Sums of squares for a spin-½ chain with XZX, XX, X and Z terms

Each site n ∈ ℤ has a spin ½, with Pauli matrices Xₙ, Yₙ, Zₙ, and

H = Σₙ [−XₙZₙ₊₁Xₙ₊₂ + 0.75 XₙXₙ₊₁ + 0.5 Xₙ + Zₙ].

Bound the ground-state energy per site, e, by writing H as a constant plus squares.

Bounds are rounded outwards (lower ones down, upper ones up), but values after ≈ are rounded to the nearest. Gaps come from the printed numbers.

Term by term, e ≥ −3.25. Anticommuting terms do better: (−X₁Z₂X₃ + 0.75X₁X₂ + Z₁)² = 2.5625, which leaves 0.5X₁, so e ≥ −√2.5625 − 0.5 ≥ −2.101.

A square A†A has a nonnegative mean, and a Pauli string's lies in [−1, 1]. Write ≃ for equality once summed over translates.
A = 9 + X₂ + X₃ + 6Z₃ + 4X₂X₃ − 6X₁Z₂X₃ has A†A = 171 + 26X₂ + 26X₃ + 108Z₃ − 12X₁Z₂ + 74X₂X₃ + 12X₂Z₃ − 108X₁Z₂X₃ ≃ 171 + 52X₁ + 108Z₁ + 74X₁X₂ − 108X₁Z₂X₃.
The summand of H is then ≃ (1/108) A†A − 19/12 + (1/54) X₁ + (7/108) X₁X₂, so e ≥ −19/12 − 1/54 − 7/108 = −5/3 ≈ −1.6667.

A better choice:
B = X₁ + X₂ + X₁Z₂ + iX₁Y₂X₃ has B†B = 4 + 2Z₂ + 2X₁X₂ + 2X₂X₃ − 2X₁Z₂X₃ ≃ 4 + 2Z₁ + 4X₁X₂ − 2X₁Z₂X₃.
C = 1 + 3X₁ + 8X₂ + X₁X₂ + 5Z₁X₂ + 5iX₁Y₂X₃ has C†C = 125 + 22X₁ + 80Z₁ + 22X₂ + 50X₁X₂ + 10Z₁X₂ − 10Z₂X₃ − 80X₁Z₂X₃ ≃ 125 + 44X₁ + 80Z₁ + 50X₁X₂ − 80X₁Z₂X₃.
The summand of H is then ≃ (1/22) B†B + (1/88) C†C − 141/88, so e ≥ −141/88 ≈ −1.6023.

A better choice:
D = 2 + 4X₂ + 12X₃ + 2X₂X₃ + 3X₂Z₃ + 7Z₂X₃ − 3Y₁Y₂X₃ + 8iX₂Y₃X₄ has D†D = 299 + 64X₂ + 168Z₂ + 64X₃ + 24Z₃ − 72Y₁Y₂ + 104X₂X₃ + 12X₂Z₃ + 42Y₂Y₃ + 28Z₂X₃ + 48X₃X₄ − 32Z₃X₄ − 12Y₁Y₂X₃ + 18Y₁Z₂Y₃ − 192X₂Z₃X₄ ≃ 299 + 128X₁ + 192Z₁ + 152X₁X₂ + 12X₁Z₂ − 30Y₁Y₂ − 4Z₁X₂ − 192X₁Z₂X₃ − 12Y₁Y₂X₃ + 18Y₁Z₂Y₃.
E = 4 − 4X₁ − 3X₂ − 5X₁Z₂ − Z₁X₂ − 3iX₁Y₂X₃ − 4X₁Z₂X₃ has E†E = 92 − 32X₁ + 6Z₁ + 40Z₂ + 40X₃ + 24X₁X₂ − 40X₁Z₂ + 10Y₁Y₂ − 8Z₁X₂ + 30X₂X₃ + 32Z₂X₃ − 50X₁Z₂X₃ + 8Y₁Y₂X₃ ≃ 92 + 8X₁ + 46Z₁ + 54X₁X₂ − 40X₁Z₂ + 10Y₁Y₂ + 24Z₁X₂ − 50X₁Z₂X₃ + 8Y₁Y₂X₃.
F = 3X₁ + 10X₂ + X₁X₂ + 3X₁Z₂ + 5Z₁X₂ + 9iX₁Y₂X₃ + 3X₁Y₂Y₃ + X₁Z₂X₃ has F†F = 235 + 20X₁ + 100Z₁ + 24X₂ + 18Z₂ + 6X₃ + 54Z₃ + 60X₁X₂ + 30Y₁Y₂ + 54X₂X₃ + 6X₂Z₃ + 18Y₂Y₃ − 12Z₂X₃ − 180X₁Z₂X₃ + 10Y₁Y₂X₃ − 30Y₁Z₂Y₃ ≃ 235 + 50X₁ + 172Z₁ + 114X₁X₂ + 6X₁Z₂ + 48Y₁Y₂ − 12Z₁X₂ − 180X₁Z₂X₃ + 10Y₁Y₂X₃ − 30Y₁Z₂Y₃.
The summand of H is then ≃ 0.00311 D†D + 0.0012 E†E + 0.00186 F†F − 1.47739 − 0.00068 X₁ + 0.02776 Z₁ + 0.00044 X₁X₂ − 0.00048 X₁Z₂ − 0.00798 Y₁Y₂ + 0.00596 Z₁X₂ − 0.00808 X₁Z₂X₃ + 0.00912 Y₁Y₂X₃ − 0.00018 Y₁Z₂Y₃, so e ≥ −1.53807, after subtracting the sizes of the leftover strings.

Matrix-product states of bond dimension χ give e ≤ −1.345 (χ = 2), −1.373 (χ = 4), −1.378 (χ = 8) and −1.379 (χ = 16 to 32). From its unrounded means, the best has ⟨D†D⟩ = 22.9, ⟨E†E⟩ = 24 and ⟨F†F⟩ = 11.4. With their weights these contribute 0.071 + 0.029 + 0.021 = 0.121 to its excess of about 0.159 over −1.53807, and the leftover strings the rest. The best product state found has −1.165, which puts the correlation energy at about 0.214. Gaps to −1.379 below are fractions of that.

A semidefinite program finds the best squares built from all strings, of limited length, in a window of sites, with leftover terms of H bounded by their size:

most factors | most sites spanned | window | strings | e ≥ | gap | time
1 | 1 | 4 | 13 | −2.217 | 392% | 0.02 s
1 | 1 | 12 | 37 | −2.202 | 385% | 0.04 s
2 | 2 | 4 | 40 | −1.463 | 39% | 0.04 s
2 | 2 | 10 | 112 | −1.422 | 20% | 0.4 s
2 | 3 | 6 | 100 | −1.427 | 22% | 0.3 s
3 | 3 | 4 | 112 | −1.458 | 37% | 0.2 s
3 | 3 | 6 | 208 | −1.422 | 20% | 3 s
2 | 3 | 10 | 184 | −1.408 | 14% | 3 s

So −1.408 ≤ e ≤ −1.379. The lower bound comes from the row (2, 3, 10), by a separate certificate that is not printed. The row (2, 2, 10) falls from −1.422 to −1.441 when the squares may not use XₙXₙ₊₁ anywhere, −1.438 without XₙYₙ₊₁, −1.438 without YₙXₙ₊₁, −1.436 without Xₙ, −1.436 without the identity, −1.425 without Yₙ, −1.424 without ZₙXₙ₊₁ and −1.424 without XₙZₙ₊₁. Other strings, which it uses no more than these, were not tested.

uncertified mean | best row's optimum | trial state
XₙZₙ₊₁Xₙ₊₂ | 0.586 | 0.590
XₙXₙ₊₁ | −0.227 | −0.233
Xₙ | −0.063 | −0.062
Zₙ | −0.619 | −0.583
XₙZₙ₊₁ | 0.004 | −0.001
YₙYₙ₊₁ | 0.250 | 0.216
ZₙXₙ₊₁ | 0.004 | −0.001
YₙYₙ₊₁Xₙ₊₂ | −0.064 | −0.063
YₙZₙ₊₁Yₙ₊₂ | −0.144 | −0.094